A one-dimensional mixture of three Bose gases with contact repulsion

Spinless particles fill an infinite line, with ħ = 1, total density 1 and pair potentials λc δ(x − x′). We bound the ground-state energy per particle, E, at λ = 0.05, 0.1, 0.5 and 2.

Species | Density | Mass | c with A | c with B | c with C
A (boson) | 0.6 | 1 | 2 | 2 | 4
B (boson) | 0.2 | 2 | 2 | 4 | 6
C (boson) | 0.2 | 2 | 4 | 6 | 4

Bounds on E and e(γ) are rounded outwards (lower ones down, upper ones up). Gaps come from the printed numbers.

A Lieb–Liniger gas of density n, inverse mass μ and coupling g has the energy density μn³e(γ)/2, with γ = g/(μn). Here e rises from γ at weak coupling to π²/3, and is enclosed from its integral equation, at the unrounded γ. The lowest state of any symmetry is bosonic, so this is a lower bound for any set of species that share μ and g. Split H into such pieces, where the μ's of those that hold a species add to at most its 1/mass, and the g's of those that hold a pair to at most its λc. The pieces' energies add to a lower bound.

λ | Piece | n | μ | g | γ | e(γ) ≥ | Energy
0.05 | ABC | 1 | 0.38 | 0.1 | 0.263 | 0.2103 | 0.03996
0.05 | BC | 0.4 | 0.115 | 0.1 | 2.17 | 1.109 | 0.00408
So E ≥ 0.0440. Unused coupling: AC 0.1, BC 0.1.
0.1 | ABC | 1 | 0.4 | 0.2 | 0.500 | 0.3659 | 0.07318
0.1 | BC | 0.4 | 0.1 | 0.2 | 5.00 | 1.768 | 0.00566
So E ≥ 0.0788. Unused coupling: AC 0.2, BC 0.2.
0.5 | ABC | 1 | 0.5 | 1 | 2.00 | 1.050 | 0.2625
So E ≥ 0.262. Unused coupling: AC 1, BB 1, BC 2, CC 1.
2 | ABC | 1 | 0.5 | 3.3 | 6.60 | 1.995 | 0.4988
2 | A | 0.6 | 0.5 | 0.7 | 2.33 | 1.160 | 0.0626
So E ≥ 0.561. Unused coupling: AB 0.7, AC 4.7, BB 4.7, BC 8.7, CC 4.7.

From above, a group of species shares one Lieb–Liniger wavefunction, with μ averaged over its particles and g over its pairs. Groups that overlap are independent, and add the mean field λc n n′ for each two of their species. Separate domains divide the line; n is then the density inside one, and its energy is weighted by its share.

λ | Group | Domain (share) | n | μ | g | γ | e(γ) ≤ | Energy
0.05 | AB | 1 (0.75) | 16/15 | 0.875 | 0.10625 | 0.114 | 0.09839 | 0.03918
0.05 | C | 2 (0.25) | 0.8 | 0.5 | 0.2 | 0.500 | 0.3660 | 0.01171
So E ≤ 0.0509.
0.1 | AB | 1 (0.76) | 20/19 | 0.875 | 0.2125 | 0.231 | 0.18714 | 0.07258
0.1 | C | 2 (0.24) | 5/6 | 0.5 | 0.4 | 0.960 | 0.61942 | 0.02151
So E ≤ 0.0941.
0.5 | AB | 1 (0.77) | 80/77 | 0.875 | 17/16 | 1.17 | 0.7192 | 0.2717
0.5 | C | 2 (0.23) | 20/23 | 0.5 | 2 | 4.60 | 1.700 | 0.0643
So E ≤ 0.336.
2 | A | 1 (0.6) | 1 | 1 | 4 | 4.00 | 1.585 | 0.4755
2 | B | 2 (0.2) | 1 | 0.5 | 8 | 16.0 | 2.609 | 0.1305
2 | C | 3 (0.2) | 1 | 0.5 | 8 | 16.0 | 2.609 | 0.1305
So E ≤ 0.737.

Method | λ = 0.05 | λ = 0.1 | λ = 0.5 | λ = 2
E ≥, pieces of one species (0.02 s per λ) | 0.0192 | 0.0342 | 0.111 | 0.228
E ≥, pieces of up to two species (0.05 s) | 0.0326 | 0.0579 | 0.193 | 0.451
E ≥, pieces of up to three species (0.06 s) | 0.0440 | 0.0788 | 0.262 | 0.561
E ≤, all independent | 0.0673 | 0.1303 | 0.592 | 2.149
E ≤, one group | 0.0614 | 0.1134 | 0.399 | 0.835
E ≤, all apart | 0.0551 | 0.1008 | 0.347 | 0.737
E ≤, best grouping | 0.0509 | 0.0941 | 0.336 | 0.737
best gap/upper bound | 14% | 16% | 22% | 24%